One electron on the bare nuclei of C₃H₆O₂ (SMILES C=C(O)OC)

The 11 nuclei of C₃H₆O₂ are fixed by this idealized Z-matrix, in bohr and degrees:
C1
C2 C1 2.55
O3 C2 2.6 C1 118
O4 C2 2.6 C1 127 O3 180
C5 O4 2.7 C2 118 C1 0
H6 C1 2.05 C2 120 O3 0
H7 C1 2.05 C2 124 O3 180
H8 O3 1.85 C2 103 C1 180
H9 C5 2.05 O4 108 C2 180
H10 C5 2.05 O4 111 C2 60
H11 C5 2.05 O4 111 C2 −60
One nonrelativistic electron in ℝ³ has H = −½Δ − Σ Zᵢ/rᵢ in atomic units. We enclose the deepest levels of this ion, C₃H₆O₂³⁹⁺.

Bounds are rounded outwards (lower ones down, upper ones up). Percentages come from the printed numbers.

Near a nucleus Z, the other 10 attract by Φ + U₁ + U₂ + …, where the multipole Uₗ has the angular mean square (Mₗrˡ)²/(2l+1), so M₁ is the field. Its 1s level should be near e = −Z²/2 − Φ. Distances are shown rounded, but all sums use them unrounded.
C1: Φ = 6/2.55 + 8/4.41 + 8/4.61 + 6/5.41 + 2×1/2.05 + 1/5.85 + 1/7.42 + 2×1/5.37 ≈ 8.663, so e ≈ −26.663. The fields, 0.92 from C2, 0.41 from O3, 0.38 from O4, 0.24 from H6 and 6 more, combine to M₁ = 1.54; M₂ = 0.502 and M₃ = 0.209.
C2: Φ = 6/2.55 + 2×8/2.6 + 6/4.54 + 1/3.99 + 1/4.07 + 1/3.51 + 1/6.23 + 2×1/5.12 ≈ 11.160, so e ≈ −29.160. The fields, 1.2 from O3, 1.2 from O4, 0.92 from C1, 0.29 from C5 and 6 more, combine to M₁ = 0.406; M₂ = 0.706 and M₃ = 0.387.
O3: Φ = 6/4.41 + 6/2.6 + 8/4.39 + 6/6.87 + 1/4.82 + 1/6.34 + 1/1.85 + 1/8.25 + 2×1/7.54 ≈ 7.657, so e ≈ −39.657. The fields, 0.89 from C2, 0.42 from O4, 0.31 from C1, 0.29 from H8 and 6 more, combine to M₁ = 1.69; M₂ = 0.433 and M₃ = 0.184.
O4: Φ = 6/4.61 + 6/2.6 + 8/4.39 + 6/2.7 + 1/6.42 + 1/5.27 + 1/4.15 + 1/3.86 + 2×1/3.93 ≈ 9.010, so e ≈ −41.010. The fields, 0.89 from C2, 0.82 from C5, 0.42 from O3, 0.28 from C1 and 6 more, combine to M₁ = 1.34; M₂ = 0.549 and M₃ = 0.212.
C5: Φ = 6/5.41 + 6/4.54 + 8/6.87 + 8/2.7 + 1/7.46 + 1/4.99 + 1/6.85 + 3×1/2.05 ≈ 8.501, so e ≈ −26.501. The fields, 1.1 from O4, 0.29 from C2, 0.24 from H9, 0.24 from H10 and 6 more, combine to M₁ = 1.47; M₂ = 0.364 and M₃ = 0.249.

Cutting space into disjoint balls and their exterior, with Neumann conditions, lowers every level. For a nucleus alone in a ball of radius d, the slopes of hydrogen's regular s and p solutions at Zd give floors, in units of Z²: O (d = 0.7) has its first two levels above −0.503×64 and −0.181×64; C (d = 0.9) has its first two levels above −0.504×36 and −0.183×36; H (d = 0.6) has no level under −2.557. In C2's ball the others attract by at most Σ Z/(distance − 0.9) ≈ 6/1.65 + 2×8/1.7 + 6/3.64 + 1/3.09 + 1/3.17 + 1/2.61 + 1/5.33 + 2×1/4.22, which rounds up to 16.4. The exterior's potential is harmonic, so it is lowest on some ball's surface. For each ball, here are that attraction, the floors under its first two levels, and the floor under the potential on its surface.
ball | others | first | second | surface
C1, C5 | 12.0 | −30.2 | −18.6 | −18.7
C2 | 16.4 | −34.6 | −23.0 | −23.1
O3 | 9.7 | −41.9 | −21.3 | −21.2
O4 | 11.5 | −43.7 | −23.1 | −23.0
H8 (the worst H) | 13.6 | −16.2 | – | −15.3
So at most 5 levels lie under ρ = −23.1, set by C2's surface, and the ground energy is at least −43.7, against −800 for the united atom.

With that count, Temple's lower bound lies about σ²/(−23.1 − e) under the energy of a trial function with variance σ². A plain 1s has σ² ≈ M₁²/Z² + 9M₂²/2Z⁴ + 45M₃²/Z⁶. The factor 1 + Σ Uₗ(1/(lZ²) + r/((l+1)Z)), over l ≤ L, cancels those multipoles and gains about 9M₁²/4Z⁴ + 15M₂²/2Z⁶ + 525M₃²/8Z⁸.
C1: σ² ≈ 1.54²/36 + 0.502²/288 + 0.209²/1037 ≈ 0.067, and with every remainder bounded it is at most 0.068, costing 0.068/3.56 = 0.019. Polarizing gains 0.0041 + 4.1×10⁻⁵ + 1.7×10⁻⁶, and leaves σ² ≤ 0.0016, 0.00025, 0.00018 for L = 1, 2, 3.
C2: σ² ≈ 0.406²/36 + 0.706²/288 + 0.387²/1037 ≈ 0.0065, and with every remainder bounded it is at most 0.0066, costing 0.0066/6.06 = 0.0011. Polarizing gains 0.00029 + 8.0×10⁻⁵ + 5.9×10⁻⁶, and leaves σ² ≤ 0.0020, 0.00019, 1.6×10⁻⁵ for L = 1, 2, 3.
O3: σ² ≈ 1.69²/64 + 0.433²/910 + 0.184²/5825 ≈ 0.045, and with every remainder bounded it is at most 0.045, costing 0.045/16.6 = 0.0027. Polarizing gains 0.0016 + 5.4×10⁻⁶ + 1.3×10⁻⁷, and leaves σ² ≤ 0.00031, 2.8×10⁻⁵, 2.0×10⁻⁵ for L = 1, 2, 3.
O4: σ² ≈ 1.34²/64 + 0.549²/910 + 0.212²/5825 ≈ 0.028, and with every remainder bounded it is at most 0.029, costing 0.029/17.9 = 0.0016. Polarizing gains 0.00099 + 8.6×10⁻⁶ + 1.8×10⁻⁷, and leaves σ² ≤ 0.00036, 1.8×10⁻⁵, 7.9×10⁻⁶ for L = 1, 2, 3.
C5: σ² ≈ 1.47²/36 + 0.364²/288 + 0.249²/1037 ≈ 0.061, and with every remainder bounded it is at most 0.062, costing 0.062/3.40 = 0.018. Polarizing gains 0.0038 + 2.1×10⁻⁵ + 2.4×10⁻⁶, and leaves σ² ≤ 0.0011, 0.00024, 0.00016 for L = 1, 2, 3.

Lehmann's method treats the 5 functions together: if (H−λ)(H−ρ) is negative on the span of m of them, m levels lie between λ and ρ. Terms between sites are bounded by Cauchy–Schwarz. This and Ritz's upper bounds take 0.6 s of interval arithmetic. The table has each level's enclosure without polarization, its widths before rounding as L grows, and the best enclosure.
level | near | L=0 | widths at L=1, 2, 3 | best | width/Φ
1 | O4 | [−41.0112, −41.0096] | 2×10⁻⁵, 9×10⁻⁷, 4×10⁻⁷ | [−41.0105963, −41.0105958] | 6×10⁻⁶%
2 | O3 | [−39.6600, −39.6572] | 2×10⁻⁵, 2×10⁻⁶, 1×10⁻⁶ | [−39.658855, −39.658853] | 3×10⁻⁵%
3 | C2 | [−29.1608, −29.1596] | 0.0003, 3×10⁻⁵, 3×10⁻⁶ | [−29.159990, −29.159986] | 4×10⁻⁵%
4 | C1 | [−26.682, −26.662] | 0.0004, 6×10⁻⁵, 5×10⁻⁵ | [−26.66716, −26.66711] | 0.0006%
5 | C5 | [−26.519, −26.500] | 0.0003, 7×10⁻⁵, 4×10⁻⁵ | [−26.50477, −26.50472] | 0.0006%

The O levels spread over at least 1.35, from O4 up to O3. The C levels spread over at least 2.65, from C2 up to C5. To more digits C1's e is in [−26.6629020, −26.6629019], so level 4 lies between 0.00420 and 0.00426 below it. The balls' −43.7 was 6.6% too low.